Contact forces on a line: energy bounds for AABBC with masses 1 : 2 : 1

Particles on a continuous line, at zero total momentum, have H = Σpᵢ²/2mᵢ − Σgᵢⱼ δ(xᵢ − xⱼ), with ħ = 1, masses m_A = 1, m_B = 2 and m_C = 1, and couplings g_AA = 0, g_AB = 4, g_AC = 4, g_BB = 1 and g_BC = 2. Like particles are bosons. Bound the bottom E of the spectrum of AABBC, and test its stability.

Bounds given as decimals are rounded outwards (lower ones down, upper ones up), and decimal values of ε down. Percentages come from the printed numbers.

Pairs. If the kinetic energy is shared out as Σaᵢⱼpᵢⱼ², with pᵢⱼ conjugate to xᵢ − xⱼ, each attractive pair contributes at least −g²/4a. With μ the reduced mass, the naive a = 1/(8μ) drops the pairs' overall motion, and Hall and Post's a = (mᵢ + mⱼ)/(2μΣm) does not. Their optimized version also mixes spectators' momenta into each pᵢⱼ (particles are numbered alphabetically). Percentages are gaps to the best upper bound, relative to its size.
The attractive pairs AB, AC, BB and BC get a = (3/16, 1/4, 1/8, 3/16) and E ≥ 4 × (−64/3) + 2 × (−16) − 2 + 2 × (−16/3) = −130 (134%), or a = (9/28, 2/7, 2/7, 9/28) and E ≥ 4 × (−112/9) + 2 × (−14) − 7/8 + 2 × (−28/9) = −679/8 (53%). With p₁₃ = (p₁ − p₃)/2 − (1/6)p₂ − (1/18)p₄ − (5/72)p₅, p₁₅ = (p₁ − p₅)/2 − (1/30)p₂ + (2/45)(p₃ + p₄), p₃₄ = (p₃ − p₄)/2 and p₃₅ = (p₃ − p₅)/2 + (9/80)(p₁ + p₂) + (1/10)p₄, the shares can be a = (0.41366, 0.45806, 0.10275, 0.22002), rounded down, and E ≥ −67.67 (22%).

Orderings. Cut space into the orderings of the particles, and split each contact's g into shares y and y′ for the two orderings that meet there. In one ordering, give the particles numbers u that step up by y from left to right. Completing the squares |∂ᵢΨ + 2mᵢuᵢΨ|², with Σmu shifted to 0, absorbs those shares and leaves the energy ε = −2[Σmu² − (Σmu)²/Σm], so E ≥ min ε. One choice is y = g/2. Another is Barta's, 2mᵢuᵢ = −∂ᵢ ln ψ for ψ = exp(−Σκᵢⱼ|xᵢ − xⱼ|) with κ = μg, and then ε is ψ's local energy. Mirror images are counted together.
Here κ = 0 (AA), 8/3 (AB), 2 (AC), 1 (BB) and 4/3 (BC).
ordering | ε for y = g/2 | 2mu from ψ | its ε
AABBC | −146/7 | −22/3, −22/3, 3, 5, 20/3 | −169/2
AABCB | −236/7 | −22/3, −22/3, 3, 4, 23/3 | −1417/18
AACBB | −201/7 | −22/3, −22/3, 4/3, 17/3, 23/3 | −1393/18
ABABC | −572/7 | −22/3, −7/3, −2, 5, 20/3 | −1057/18
ABACB | −92 | −22/3, −7/3, −2, 4, 23/3 | −953/18
ABBAC | −362/7 | −22/3, −7/3, −1/3, 10/3, 20/3 | −1009/18
ABBCA | −234/7 | −22/3, −7/3, −1/3, 8/3, 22/3 | −1057/18
ABCAB | −608/7 | −22/3, −7/3, 0, 2, 23/3 | −809/18
ABCBA | −44 | −22/3, −7/3, 0, 7/3, 22/3 | −113/2
ACABB | −549/7 | −22/3, −8/3, −10/3, 17/3, 23/3 | −1057/18
ACBAB | −572/7 | −22/3, −8/3, 1/3, 2, 23/3 | −283/6
BAABC | −332/7 | −23/3, −2, −2, 5, 20/3 | −283/6
BAACB | −388/7 | −23/3, −2, −2, 4, 23/3 | −745/18
BABAC | −752/7 | −23/3, −2, −1/3, 10/3, 20/3 | −89/2
BACAB | −144 | −23/3, −2, 0, 2, 23/3 | −601/18
BBAAC | −35 | −23/3, −17/3, 10/3, 10/3, 20/3 | −1009/18
Halving is limited by BACAB, where u = (0, 2, 4, 6, 8) and E ≥ −2[184 − 28²/7] = −144 (159%). Barta's choice is limited by AABBC, and gives E ≥ −169/2 (52%).

Best shares. Maximizing min ε, with y + y′ ≥ g at each contact, is a convex problem, whose solution is rounded here. The last column compares its multipliers with the orderings' probabilities in the best one-term trial state, each rounded so that they add up to 1.
ordering | y | ε | probability
AABBC | 0, 3.51, 0.5, 1.72 | −56.02 | 0.076 / 0.060
AABCB | 0, 3.43, 1.17, 0.28 | −55.99 | 0.057 / 0.047
AACBB | 0, 3.47, 0.83, 0.5 | −56.04 | 0.052 / 0.043
ABABC | 2.42, 0.49, 1.92, 1.76 | −55.97 | 0.083 / 0.078
ABACB | 2.38, 0.57, 2.46, 0.24 | −55.91 | 0.061 / 0.061
ABBAC | 2.73, 0.5, 2.08, 1.53 | −55.98 | 0.094 / 0.093
ABBCA | 2.96, 0.5, 1.27, 2.47 | −56.06 | 0.087 / 0.086
ABCAB | 2.62, 0.7, 1.54, 1.14 | −56.12 | 0.063 / 0.073
ABCBA | 2.86, 0.73, 0.73, 2.86 | −55.82 | 0.042 / 0.043
ACABB | 1.89, 0.53, 2.55, 0.5 | −56.05 | 0.060 / 0.056
ACBAB | 2.18, 1.3, 1.45, 1.04 | −55.83 | 0.068 / 0.073
BAABC | 1.58, 0, 2.33, 1.74 | −55.97 | 0.060 / 0.066
BAACB | 1.62, 0, 2.86, 0.26 | −55.99 | 0.043 / 0.051
BABAC | 1.27, 1.15, 1.67, 1.82 | −55.82 | 0.070 / 0.079
BACAB | 1.38, 1.14, 1.14, 1.38 | −56.01 | 0.023 / 0.031
BBAAC | 0.5, 2.85, 0, 2.11 | −56.04 | 0.061 / 0.060
So E ≥ −56.12, and with six decimals in y, E ≥ −55.98 (0.79%, 0.1 s).

Upper bounds. The state exp(−Σ c × gap between neighbours) is continuous if each rate c depends only on the two groups that the gap separates, and an ordering then has weight Π1/c, as does its mirror image.
Barta's ψ has c = 22/3 (A|ABBC), 23/3 (B|AABC), 20/3 (C|AABB), 44/3 (AA|BBC), 29/3 (AB|ABC), 10 (AC|ABB), 40/3 (BB|AAC) and 35/3 (BC|AAB), and the weighted mean of its ε gives E ≤ −54.69. Rates (7.1, 8.4, 6.6, 13, 10, 10, 13, 12) give −55.16, and a sum of six such terms gives −55.54 (11 s).

Result. The same method bounds the fragments, whose energies are the break-up thresholds. For the whole cluster, −55.98 ≤ E ≤ −55.54. The thresholds obey E(AABB) ≥ −29.88, E(AABC) ≥ −28.22, E(ABBC) ≥ −28.10 and E(ABC) + E(AB) ≥ −19.17, and the rest are no lower than the last, so AABBC is stable by at least 25.